Ising frustrated two-leg ladder, with J₁, J₂, J₃, J₄, J₅ and h

Each cell of an infinite frustrated two-leg ladder has spins a and b, each ±1. A prime marks a spin of the previous cell, and a double prime one of the cell before that. The energy is the sum over cells of w = J₁ab + J₂(aa′ + bb′) + J₃(ab′ + ba′) + J₄aba′b′ + J₅(aa″ + bb″) − h(a + b). Bound the least energy per cell, E₀, over all sequences, for (J₁, J₂, J₃, J₄, J₅, h) = (2, 4, 1, 3, 7, 17), (2, 2, 1, 1, −1, 2) and (2, 4, 1, 1, 1, 3).

Write a cell (a, b) as U = ++, X = +−, Y = −+ or D = −−. A sequence is a walk v → v′ on 16 states, the last two cells, and w(x) is the cost of appending x. For any function u, u(v′) − u(v) telescopes, so E₀ ≥ min [w + u(v′) − u(v)] over all steps. Any cycle's mean cost is an upper bound, and the best u reaches the minimum mean cycle.

For (2, 4, 1, 3, 7, 17), no step is cheaper than appending U to DD, so E₀ ≥ 2 − 8 − 2 + 3 − 14 − 34 = −53. Let fₖ(v) = min [w + fₖ₋₁(v′)], with f₀ = 0, be the least cost of k steps from v.

v | w(U) | w(X) | w(Y) | w(D) | f₁ | f₂ | f₃ | f₄
UU | −5 | −5 | −5 | 15 | −5 | −26 | −45 | −66
UX | −21 | 7 | −5 | 19 | −21 | −40 | −61 | −80
UY | −21 | −5 | 7 | 19 | −21 | −40 | −61 | −80
UD | −25 | −5 | −5 | 35 | −25 | −58 | −73 | −94
XU | −19 | 9 | −19 | 29 | −19 | −40 | −59 | −80
XX | −35 | 21 | −19 | 33 | −35 | −54 | −75 | −94
XY | −35 | 9 | −7 | 33 | −35 | −54 | −75 | −94
XD | −39 | 9 | −19 | 49 | −39 | −72 | −87 | −108
YU | −19 | −19 | 9 | 29 | −19 | −40 | −59 | −80
YX | −35 | −7 | 9 | 33 | −35 | −54 | −75 | −94
YY | −35 | −19 | 21 | 33 | −35 | −54 | −75 | −94
YD | −39 | −19 | 9 | 49 | −39 | −72 | −87 | −108
DU | −33 | −5 | −5 | 43 | −33 | −38 | −59 | −78
DX | −49 | 7 | −5 | 47 | −49 | −68 | −89 | −108
DY | −49 | −5 | 7 | 47 | −49 | −68 | −89 | −108
DD | −53 | −5 | −5 | 63 | −53 | −86 | −91 | −112

Cutting the walk into free pieces of k steps gives E₀ ≥ min fₖ/k = −53, −43, −91/3, −28. Karp's algorithm finds the cycle (UXUY), which gives E₀ ≤ −20, leaving gaps of 40%, 28%, 12%, 9.6%. Gaps are relative to the full range of the energy per cell, from the minimum to the maximum mean cycle, 83. Take u = min [fₖ + 20k] over k = 0 to 4. Then no excess Δ = w + u(v′) − u(v) + 20 is negative:

v | u | Δ(U) | Δ(X) | Δ(Y) | Δ(D)
UU | 0 | 15 | 14 | 14 | 17
UX | −1 | 0 | 13 | 1 | 8
UY | −1 | 0 | 1 | 13 | 8
UD | −18 | 0 | 4 | 4 | 27
XU | 0 | 1 | 28 | 0 | 31
XX | −15 | 0 | 41 | 1 | 36
XY | −15 | 0 | 29 | 13 | 36
XD | −32 | 0 | 32 | 4 | 55
YU | 0 | 1 | 0 | 28 | 31
YX | −15 | 0 | 13 | 29 | 36
YY | −15 | 0 | 1 | 41 | 36
YD | −32 | 0 | 4 | 32 | 55
DU | −13 | 0 | 27 | 27 | 58
DX | −29 | 0 | 41 | 29 | 64
DY | −29 | 0 | 29 | 41 | 64
DD | −46 | 0 | 32 | 32 | 83

Δ vanishes along UY → YU → UX → XU → UY, which repeats (UXUY), so E₀ = −J₄ − h = −20. No other cycle ties. A cheapest fault, …(UXUY) XUY (UXUY)…, pays 1 on UY → YX. Now vary J₂ alone. As E₀ is concave, certificates at the crossings and limits (not shown) prove the whole table.

a ground state | E₀ | range
(U) | 2J₂ − 13 | J₂ ≤ −4
(UXXUYY) | (2J₂ − 55)/3 | −4 ≤ J₂ ≤ −5/2
(UXUY) | −20 | −5/2 ≤ J₂ ≤ 9/2
(UXY) | (−51 − 2J₂)/3 | 9/2 ≤ J₂ ≤ 51/2
(UD) | 17 − 2J₂ | J₂ ≥ 51/2

For (2, 2, 1, 1, −1, 2), no step is cheaper than appending U to UD, so E₀ ≥ 2 − 4 − 2 + 1 − 2 − 4 = −9.

v | w(U) | w(X) | w(Y) | w(D) | f₁ | f₂ | f₃ | f₄
UU | 3 | −3 | −3 | 3 | −3 | −8 | −13 | −18
UX | −5 | 1 | −3 | 7 | −5 | −10 | −15 | −20
UY | −5 | −3 | 1 | 7 | −5 | −10 | −15 | −20
UD | −9 | −3 | −3 | 15 | −9 | −12 | −19 | −22
XU | 5 | −5 | −1 | 1 | −5 | −10 | −15 | −20
XX | −3 | −1 | −1 | 5 | −3 | −8 | −13 | −18
XY | −3 | −5 | 3 | 5 | −5 | −10 | −15 | −20
XD | −7 | −5 | −1 | 13 | −7 | −10 | −17 | −20
YU | 5 | −1 | −5 | 1 | −5 | −10 | −15 | −20
YX | −3 | 3 | −5 | 5 | −5 | −10 | −15 | −20
YY | −3 | −1 | −1 | 5 | −3 | −8 | −13 | −18
YD | −7 | −1 | −5 | 13 | −7 | −10 | −17 | −20
DU | 7 | −3 | −3 | −1 | −3 | −10 | −13 | −20
DX | −1 | 1 | −3 | 3 | −3 | −8 | −13 | −18
DY | −1 | −3 | 1 | 3 | −3 | −8 | −13 | −18
DD | −5 | −3 | −3 | 11 | −5 | −8 | −15 | −18

So E₀ ≥ min fₖ/k = −9, −6, −19/3, −11/2. Karp's algorithm finds the cycle (UX), which gives E₀ ≤ −5, leaving gaps of 25%, 6.3%, 8.3%, 3.1%. Gaps are relative to the full range, 16. Take u = min [fₖ + 5k] over k = 0 to 4. Then no excess Δ = w + u(v′) − u(v) + 5 is negative:

v | u | Δ(U) | Δ(X) | Δ(Y) | Δ(D)
UU | 0 | 8 | 2 | 2 | 4
UX | 0 | 0 | 6 | 2 | 10
UY | 0 | 0 | 2 | 6 | 10
UD | −4 | 0 | 6 | 6 | 24
XU | 0 | 10 | 0 | 4 | 2
XX | 0 | 2 | 4 | 4 | 8
XY | 0 | 2 | 0 | 8 | 8
XD | −2 | 0 | 2 | 6 | 20
YU | 0 | 10 | 4 | 0 | 2
YX | 0 | 2 | 8 | 0 | 8
YY | 0 | 2 | 4 | 4 | 8
YD | −2 | 0 | 6 | 2 | 20
DU | 0 | 12 | 2 | 2 | 0
DX | 0 | 4 | 6 | 2 | 6
DY | 0 | 4 | 2 | 6 | 6
DD | 0 | 0 | 2 | 2 | 16

Δ vanishes along UX → XU → UX, which repeats (UX), so E₀ = 2J₅ − J₄ − h = −5. The only other such cycles, (UD), (UY) and (XY), share no state with it or each other, so there is no residual entropy. Now vary h ≥ 0 alone.

a ground state | E₀ | range
(UD) | −5 | 0 ≤ h ≤ 2
(UX) | −3 − h | 2 ≤ h ≤ 10
(U) | 7 − 2h | h ≥ 10

For (2, 4, 1, 1, 1, 3), no step is cheaper than appending U to DD, so E₀ ≥ 2 − 8 − 2 + 1 − 2 − 6 = −15.

v | w(U) | w(X) | w(Y) | w(D) | f₁ | f₂ | f₃ | f₄
UU | 9 | −3 | −3 | −3 | −3 | −14 | −17 | −24
UX | −3 | 5 | −7 | 5 | −7 | −12 | −17 | −24
UY | −3 | −7 | 5 | 5 | −7 | −12 | −17 | −24
UD | −11 | −3 | −3 | 17 | −11 | −14 | −21 | −26
XU | 7 | −1 | −5 | −1 | −5 | −12 | −17 | −22
XX | −5 | 7 | −9 | 7 | −9 | −14 | −19 | −26
XY | −5 | −5 | 3 | 7 | −5 | −10 | −17 | −22
XD | −13 | −1 | −5 | 19 | −13 | −16 | −23 | −28
YU | 7 | −5 | −1 | −1 | −5 | −12 | −17 | −22
YX | −5 | 3 | −5 | 7 | −5 | −10 | −17 | −22
YY | −5 | −9 | 7 | 7 | −9 | −14 | −19 | −26
YD | −13 | −5 | −1 | 19 | −13 | −16 | −23 | −28
DU | 5 | −3 | −3 | 1 | −3 | −10 | −15 | −20
DX | −7 | 5 | −7 | 9 | −7 | −12 | −19 | −24
DY | −7 | −7 | 5 | 9 | −7 | −12 | −19 | −24
DD | −15 | −3 | −3 | 21 | −15 | −18 | −25 | −30

So E₀ ≥ min fₖ/k = −15, −9, −25/3, −15/2. Karp's algorithm finds the cycle (UXY), which gives E₀ ≤ −17/3, leaving gaps of 35%, 13%, 10%, 6.9%. Gaps are relative to the full range, 80/3. Take u = min [fₖ + (17/3)k] over k = 0 to 4. Then no excess Δ = w + u(v′) − u(v) + 17/3 is negative:

v | u | Δ(U) | Δ(X) | Δ(Y) | Δ(D)
UU | −8/3 | 44/3 | 4 | 4 | 0
UX | −4/3 | 10/3 | 26/3 | 0 | 14/3
UY | −4/3 | 10/3 | 0 | 26/3 | 14/3
UD | −16/3 | 0 | 6 | 6 | 56/3
XU | −2/3 | 32/3 | 4 | 0 | 0
XX | −10/3 | 10/3 | 38/3 | 0 | 26/3
XY | 0 | 0 | 2/3 | 16/3 | 16/3
XD | −22/3 | 0 | 10 | 6 | 68/3
YU | −2/3 | 32/3 | 0 | 4 | 0
YX | 0 | 0 | 16/3 | 2/3 | 16/3
YY | −10/3 | 10/3 | 0 | 38/3 | 26/3
YD | −22/3 | 0 | 6 | 10 | 68/3
DU | 0 | 8 | 4/3 | 4/3 | 4/3
DX | −2 | 0 | 28/3 | 2/3 | 28/3
DY | −2 | 0 | 2/3 | 28/3 | 28/3
DD | −28/3 | 0 | 10 | 10 | 80/3

Δ vanishes along XY → YU → UX → XY, which repeats (UXY), so E₀ = (2J₃ − J₁ − 2J₂ − J₄ − 2J₅ − 2h)/3 = −17/3. The only other such cycle, (UYX), shares no state with it, so there is no residual entropy. Now vary h ≥ 0 alone.

a ground state | E₀ | range
(UD) | −5 | 0 ≤ h ≤ 2
(UXY) | (−11 − 2h)/3 | 2 ≤ h ≤ 8
(UXUY) | −1 − h | 8 ≤ h ≤ 16
(U) | 15 − 2h | h ≥ 16